An exciton in a cavity of radius 2: a lower bound from the local energy, built term by term

Particles 1 and 2 move with masses 1 and 2 and charges −1 and 1, around a fixed centre. The distances of 1 and 2 from the centre are a and b, and from each other u. Throughout, ∇² stands for Σ∇ᵢ²/mᵢ and ∇f·∇g for Σ∇ᵢf·∇ᵢg/mᵢ, summed over the moving particles. A hard wall confines them to a ≤ 2 and b ≤ 2. E is the ground-state energy. In units with ħ = 1, in which the Coulomb energy of unit charges at unit distance is 1,
  H = −∇²/2 + V, with V = −1/u.
A large variational calculation gives E ≈ 0.84089 (computed). The task is to prove a lower bound without a basis set.

The configurations are |a − b| ≤ u ≤ a + b, with a ≤ 2 and b ≤ 2. The cosines of the triangle's angles at 1, 2 and the centre are c₁ = (a² + u² − b²)/(2au), c₂ = (b² + u² − a²)/(2bu) and c = (a² + b² − u²)/(2ab). The lowest state is unique and has no nodes, so it is a function of a, b and u. With Δ = ∇²,
  |∇a|² = 1, |∇b|² = 1/2, |∇u|² = 3/2, ∇a·∇b = 0, ∇a·∇u = c₁, ∇b·∇u = c₂/2, Δa = 2/a, Δb = 1/b, Δu = 3/u.

The local energy of φ = exp(−S) is
  W = Hφ/φ = V + ΔS/2 − |∇S|²/2.
For any state ψ of this form, integration by parts gives ⟨ψ|H − W|ψ⟩ = ∫|∇ψ − ψ∇φ/φ|²/2 ≥ 0, so E ≥ inf W (Barta's inequality). Here S must be finite inside the region. It may have cusps, but no kink across a surface, which would add a delta function to W. W is concave in the coefficients of S, so optimizing them is a convex problem with one constraint for each configuration, and only a few constraints are active. Adding a multiple of f to S changes W at the rate Δf/2 − ∇S·∇f. It can raise the best bound by at most its coefficient times the sum of these rates, weighted by the active constraints' Lagrange multipliers. Limits are for ε → 0⁺. Where W diverges, the constraint is that its leading coefficient is not negative, and the rates are those of that coefficient. The rates use the printed coefficients. Multipliers and optimized values are only computed. The multipliers add up to 1, apart from those where W diverges, and negligible ones are left out. “Proved” means that W ≥ the bound, with its denominators cleared, was verified rigorously for all configurations by Bernstein subdivision. Proved bounds are rounded down, and the gaps and their percentages come from the bounds and E as printed.

Start with S = αu + β ln(4 − a²) + γ ln(4 − b²), for which
  W = (3α − 2)/(2u) − 3α²/4 − 3β/(4 − a²) + 2αβac₁/(4 − a²) − 2(β² + β)a²/(4 − a²)² − 3γ/(2(4 − b²)) + αγbc₂/(4 − b²) − (γ² + γ)b²/(4 − b²)².
With γ = −1, β = −1 and α = 0.67, E ≥ 0.48 is proved, which leaves a gap of 0.36 to the computed E.
At the optimum, the active constraints are:
  (1) a = 1.22, b = 1.22, u = 2.44 (in line on opposite sides of the centre): multiplier 1
  (2) a = ε, b = ε, u = ε (both at the centre, 60° apart as seen from the centre): εW → 3α/2 − 1, multiplier 1.2
  (3) a = 1 − ε, b = 2 − ε, u = 1 (particle 2 at the wall, in line on the same side of the centre): ε²W → −γ²/4 − γ/4, multiplier 0.15
  (4) a = 2 − ε, b = 1 − ε, u = 1 (particle 1 at the wall, in line on the same side of the centre): ε²W → −β²/2 − β/2, multiplier 0.15
Constraint (1) lies on b = a, u = 2a, where
  W = (3α − 2)/(4a) − 3(2β + γ)/(2(4 − a²)) − (2β + γ)a²/(4 − a²)² − (α − 2βa/(4 − a²))²/2 − (α − 2γa/(4 − a²))²/4.

Each new term comes from a scan of simple ones, with constants sized from the variational wave function. Every candidate in turn is added, with all the coefficients roughly optimized, and one is picked by how much of the gap it closes, with a penalty for a long Δf. The other candidates shown are sampled afterwards, favouring those that gain, but leaving out any that beat it or nearly tie. Pairs of the candidates shown are tried too, though some may be skipped. A pair is kept only if it looks clearly better than those tried that include the term picked and have no tiny coefficient. The search also tries dropping a term that it added earlier, or changing any constant in it. These tries are reported only when they are adopted.

Round 1. About 210 candidates are tried for a term δf, including these:
  f = ln(2 + b + u), Δf = 1/(b(2 + b + u)) + 3/(u(2 + b + u)) − (2 + c₂)/(2 + b + u)². It makes εW → δ/6 at a = 1 + ε, b = ε, u = 1, so δ ≥ 0.
  f = (u − a)²/(5 + a + u), Δf = −4(u − a)/(a(5 + a + u)) + 6(u − a)/(u(5 + a + u)) + (5 − 4c₁)/(5 + a + u) − 2(u − a)²/(a(5 + a + u)²) − 3(u − a)²/(u(5 + a + u)²) − 2(u − a)/(5 + a + u)² + (5 + 4c₁)(u − a)²/(5 + a + u)³. It makes εW → −13δ/36 at a = ε, b = 1 + ε, u = 1, so δ ≤ 0.
  f = u²/(1 + u), Δf = 9/(1 + u) − 9u/(1 + u)² + 3u²/(1 + u)³.
  f = au/(5 + a + u), Δf = 3a/(u(5 + a + u)) + 2u/(a(5 + a + u)) + 2c₁/(5 + a + u) − 2a(3 + c₁)/(5 + a + u)² − 2u(2 + c₁)/(5 + a + u)² + au(5 + 4c₁)/(5 + a + u)³. It makes εW → δ/6 at a = ε, b = 1 + ε, u = 1, so δ ≥ 0.
  f = u²/(0.5 + a + b), Δf = 9/(0.5 + a + b) − 2u²/(a(0.5 + a + b)²) − u²/(b(0.5 + a + b)²) − 2u(2c₁ + c₂)/(0.5 + a + b)² + 3u²/(0.5 + a + b)³. It makes εW → −2δ/9 at a = 1 + ε, b = ε, u = 1, so δ ≤ 0.
  f = ln(0.5 + u), Δf = 3/(u(0.5 + u)) − 3/(2(0.5 + u)²).
One more from the sample is left out, because its weighted sum of rates is unreliable.
With all the coefficients optimized again:
  f | rates at (1), (2), (3), (4) | weighted sum | best δ | bound
  ln(2 + b + u) | −0.45, 1, 0, 0 | 0.75 | no gain (meaning under about 1% of what is left to gain)
  (u − a)²/(5 + a + u) | −0.18, 0, 0, 0 | −0.18 | −0.30 | 0.51
  u²/(1 + u) | −1.7, 0, 0, 0 | −1.7 | −0.093 | 0.56
  au/(5 + a + u) | −0.36, 0, 0, 0 | −0.36 | no gain
  u²/(0.5 + a + b) | −2.2, 0, 0, 0 | −2.2 | −0.10 | 0.59
  ln(0.5 + u) | −0.72, 3, 0, 0 | 2.9 | 0.055 | 0.56
Keep u²/(0.5 + a + b), so that S = αu + β ln(4 − a²) + γ ln(4 − b²) + δu²/(0.5 + a + b).
With δ = −0.1, γ = −1, β = −1 and α = 0.73, E ≥ 0.58 is proved, which leaves a gap of 0.26.
At the optimum, the active constraints are:
  (1) a = 0.85, b = 0.22, u = 0.63 (in line on the same side of the centre): multiplier 0.59
  (2) a = 1.1, b = 1, u = 2.1 (in line on opposite sides of the centre): multiplier 0.41
  (3) a = 1 − ε, b = 2 − ε, u = 1 (particle 2 at the wall, in line on the same side of the centre): ε²W → −γ²/4 − γ/4, multiplier 1.3
  (4) a = 2 − ε, b = 1 − ε, u = 1 (particle 1 at the wall, in line on the same side of the centre): ε²W → −β²/2 − β/2, multiplier 0.73

Round 2. About 200 candidates are tried for a term ηf, including these:
  f = ln(3 + b), Δf = 1/(b(3 + b)) − 1/(2(3 + b)²).
  f = ln(1 + b²), Δf = 3/(1 + b²) − 2b²/(1 + b²)².
  f = bu/(2 + b + u)², Δf = 3b/(u(2 + b + u)²) + u/(b(2 + b + u)²) + c₂/(2 + b + u)² − 2b(6 + c₂)/(2 + b + u)³ − 2u(2 + c₂)/(2 + b + u)³ + 6bu(2 + c₂)/(2 + b + u)⁴.
  f = (a − b)/(5 + a + b), Δf = −(25a − 50b + 15a² − 30b² + 2a³ − 4b³)/(ab(5 + a + b)³).
  f = (b − u)²/(0.5 + b + u)³, Δf = 2(b − u)/(b(0.5 + b + u)³) − 6(b − u)/(u(0.5 + b + u)³) + 2(2 − c₂)/(0.5 + b + u)³ − 3(b − u)²/(b(0.5 + b + u)⁴) − 9(b − u)²/(u(0.5 + b + u)⁴) + 12(b − u)/(0.5 + b + u)⁴ + 12(2 + c₂)(b − u)²/(0.5 + b + u)⁵.
  f = b²/(a + u), Δf = 3/(a + u) − 2b²/(a(a + u)²) − 3b²/(u(a + u)²) − 2bc₂/(a + u)² + b²(5 + 4c₁)/(a + u)³.
With all the coefficients optimized again:
  f | rates at (1), (2), (3), (4) | weighted sum | best η | bound
  ln(3 + b) | 0.76, −0.053, 0, 0 | 0.43 | 0.25 | 0.635
  ln(1 + b²) | 1.5, −0.15, 0, 0 | 0.82 | 0.071 | 0.641
  bu/(2 + b + u)² | 0.11, −0.031, 0, 0 | 0.052 | 0.99 | 0.605
  (a − b)/(5 + a + b) | −0.47, −0.059, 0, 0 | −0.30 | no gain
  (b − u)²/(0.5 + b + u)³ | −0.36, −0.0062, 0, 0 | −0.21 | no gain
  b²/(a + u) | 1.2, 0.28, 0, 0 | 0.82 | no gain
Some of their pairs, including the one that looked best, as ηf + ζg:
  f | g | best η, ζ | bound
  ln(3 + b) | bu/(2 + b + u)² | 0.27, −0.45 | 0.636
  ln(3 + b) | (b − u)²/(0.5 + b + u)³ | 0.28, 0.064 | 0.640
  ln(3 + b) | ln(1 + b²) | 0.014, 0.064 | 0.641
  ln(3 + b) | (a − b)/(5 + a + b) | 1.1, 0.57 | 0.666
Keep ln(3 + b) and (a − b)/(5 + a + b), so that S = αu + β ln(4 − a²) + γ ln(4 − b²) + δu²/(0.5 + a + b) + η ln(3 + b) + ζ(a − b)/(5 + a + b).
With ζ = 0.6, η = 1.1, δ = −0.17, γ = −0.99, β = −1 and α = 0.683, E ≥ 0.659 is proved, which leaves a gap of 0.18.
At the optimum, the active constraints are:
  (1) a = 0.76, b = 0.67, u = 0.68 (56° apart as seen from the centre): multiplier 0.62993
  (2) a = 1.1, b = 1.27, u = 2.37 (in line on opposite sides of the centre): multiplier 0.37
  (3) a = 0.99, b = 1.99, u = 1 (in line on the same side of the centre): multiplier 0.00007
  (4) a = 2 − ε, b = 1 − ε, u = 1 (particle 1 at the wall, in line on the same side of the centre): ε²W → −β²/2 − β/2, multiplier 0.97

Round 3. About 200 candidates are tried for a term κf, including these:
  f = ln(3 + b² + u²), Δf = 2(18 + a² + 4b² + 2u²)/(3 + b² + u²)².
  f = ln(1 + b² + u²), Δf = 2(6 + a² + 4b² + 2u²)/(1 + b² + u²)².
  f = (a² − b²)², Δf = 14a² − 2b².
  f = ln(5 + a + b), Δf = 2/(a(5 + a + b)) + 1/(b(5 + a + b)) − 3/(2(5 + a + b)²).
  f = b²u², Δf = 9b² + 3u² + 4buc₂.
  f = a/(3 + a), Δf = 18/(a(3 + a)³).
  f = (b − u)/(3 + a), Δf = 1/(b(3 + a)) − 3/(u(3 + a)) − 2(b − u)/(a(3 + a)²) + 2c₁/(3 + a)² + 2(b − u)/(3 + a)³.
The rates are left out, because not all their weighted sums are reliable.
With all the coefficients optimized again:
  f | best κ | bound
  ln(3 + b² + u²) | 0.14 | 0.679
  ln(1 + b² + u²) | 0.022 | 0.672
  (a² − b²)² | 0.0047 | 0.683
  ln(5 + a + b) | 2.5 | 0.698
  b²u² | no gain
  a/(3 + a) | −1.7 | 0.694
  (b − u)/(3 + a) | 0.48 | 0.674
Keep ln(5 + a + b), so that S = αu + β ln(4 − a²) + γ ln(4 − b²) + δu²/(0.5 + a + b) + η ln(3 + b) + ζ(a − b)/(5 + a + b) + κ ln(5 + a + b).
With κ = 2.5, ζ = −2, η = −1.74, δ = −0.18, γ = −0.99, β = −1 and α = 0.69, E ≥ 0.69 is proved, which leaves a gap of 0.15.

So far, S = 0.69u − ln(4 − a²) − 0.99 ln(4 − b²) − 0.18u²/(0.5 + a + b) − 1.74 ln(3 + b) − 2(a − b)/(5 + a + b) + 2.5 ln(5 + a + b)
gives E ≥ 0.69. The gap is 42% of the first one. Optimized, all the terms give 0.698, and leaving out one that was added earlier would give:
  without u²/(0.5 + a + b): 0.49
  without ln(3 + b): 0.681
  without (a − b)/(5 + a + b): 0.674

The search went further. Those steps are left out, as each gained little or was not proved, but they did lead to a better bound. The best one proved is E ≥ 0.725, which leaves a gap of 0.12, and comes from
  S = 0.6u − ln(4 − a²) − 0.978 ln(4 − b²) − 0.163u²/(0.5 + a + b) − 3.87 ln(3 + b) − 2.8(a − b)/(5 + a + b) + 4 ln(5 + a + b) + 0.1 ln(1 − a + b + u) + 0.4 ln(3 + b²).